N–H stretches of thioformamide with 3 quanta

In thioformamide (SMILES NC=S), take 2 N–H bonds that share their N atom, namely those of the NH₂ group, and no other motion. With Δrᵢ a bond's extension and Morse parameters a = (2.14, 2.13) Å⁻¹, let xᵢ = aᵢΔrᵢ ∈ ℝ, pᵢ = −i∂/∂xᵢ and yᵢ = 1 − exp(−xᵢ). Masses, angles and B3LYP/def2-SVP force constants, rounded, give in cm⁻¹

H = 82.1p₁² + 81.3p₂² − 5.32p₁p₂ + 40300(y₁² + y₂²) − 570y₁y₂.

With eigenvalues E₀ ≤ E₁ ≤ … counted by multiplicity, enclose the cluster E₆ to E₉, in which the bonds share 3 quanta. All claims are about this model, not about experiment.

Bounds, including derived ones and the highest Ritz value, are rounded outwards (lower ones down, upper ones up), and the fraction paid for each cross term is rounded up. Percentages come from the printed numbers.

Uncoupled, the Morse levels are 3637.928(v + ½) − 82.1(v + ½)² for bond 1 and 3620.160(v + ½) − 81.3(v + ½)² for bond 2. In products of those states the cluster's diagonal energies are 13514.8 for |30⟩; 13824.7 for |21⟩; 13810.1 for |12⟩; 13471.1 for |03⟩. Moving one quantum gives elements such as ⟨30|H|21⟩ = −107.7 and ⟨21|H|12⟩ = −124.6; for harmonic bonds 1 and 2 with a single quantum it would be −2.66·22.21 − 285/22.21 = −71.9, where 22.21 is the geometric mean of √(40300/82.1) and √(40300/81.3). The eigenvalues of this block are the usual local-mode estimate, and are not bounds.

To count levels, pay for each cross term out of its two squares (2|ab| ≤ a² + b²). That leaves 0.967 of the pᵢ² terms and 0.992 of the yᵢ² terms, so H is at least a sum of Morse oscillators with levels 3563.060(v + ½) − 79.3907(v + ½)² for bond 1 and 3545.658(v + ½) − 78.6171(v + ½)² for bond 2. It gives E₆ ≥ 13208.4, which is 222 too low. But it has just 10 states with at most 3 quanta, and the lowest of the others, |04⟩, proves E₁₀ ≥ 16125.1.

That is 2160 above the highest Ritz value in those 10 products, 13965.34, so Temple's inequality, with that Ritz vector's variance, gives E₉ ≥ 13960.31. For the other levels it would divide by spacings inside the cluster. Lehmann's method needs only the outer gap: if (H − λ)(H − 16125.1) is negative on a j-dimensional space, then E_(10−j) > λ. The table gives the distance between Lehmann's and Ritz's bounds before rounding (but with their floating-point margins), for three levels and for the widest in the cluster, which is also given relative to the cluster's spread of 533.

quanta in the basis | functions | E₀ | E₆ | E₉ | widest | widest/spread | time
≤ 3 | 10 | 0.0012 | 3.1 | 5.0 | 6.0 | 1.1% | 20 ms
≤ 5 | 21 | 1.3×10⁻⁵ | 0.61 | 0.25 | 0.74 | 0.14% | 20 ms
≤ 7 | 36 | 4.8×10⁻⁷ | 0.015 | 0.0059 | 0.015 | 0.0028% | 30 ms
≤ 9 | 55 | 2.0×10⁻⁷ | 0.00058 | 0.00024 | 0.00058 | 0.00011% | 40 ms

The best enclosures are 3587.61725 ≤ E₀ ≤ 3587.61726 and the following. The last column is the Ritz state's weight on products with all quanta in one bond, uncertified.

level | enclosure | block's eigenvalue | which is | weight
E₆ | [13430.5815, 13430.5822] | 13431.60 | too high | 0.86
E₇ | [13479.7214, 13479.7221] | 13480.95 | too high | 0.92
E₈ | [13741.4845, 13741.4852] | 13743.36 | too high | 0.17
E₉ | [13963.2619, 13963.2622] | 13964.68 | too high | 0.05

The same calculation encloses the lower clusters. The lowest 2 levels of a cluster span [135.13, 135.14] with 1 quantum, [81.015, 81.016] with 2 and [49.139, 49.141] with 3. So for these N–H bonds the span provably shrinks from 1 to 3 quanta.

Gaps and ratios use the printed bounds unless stated. Intermediate decimals and uncertified values are each rounded from full precision.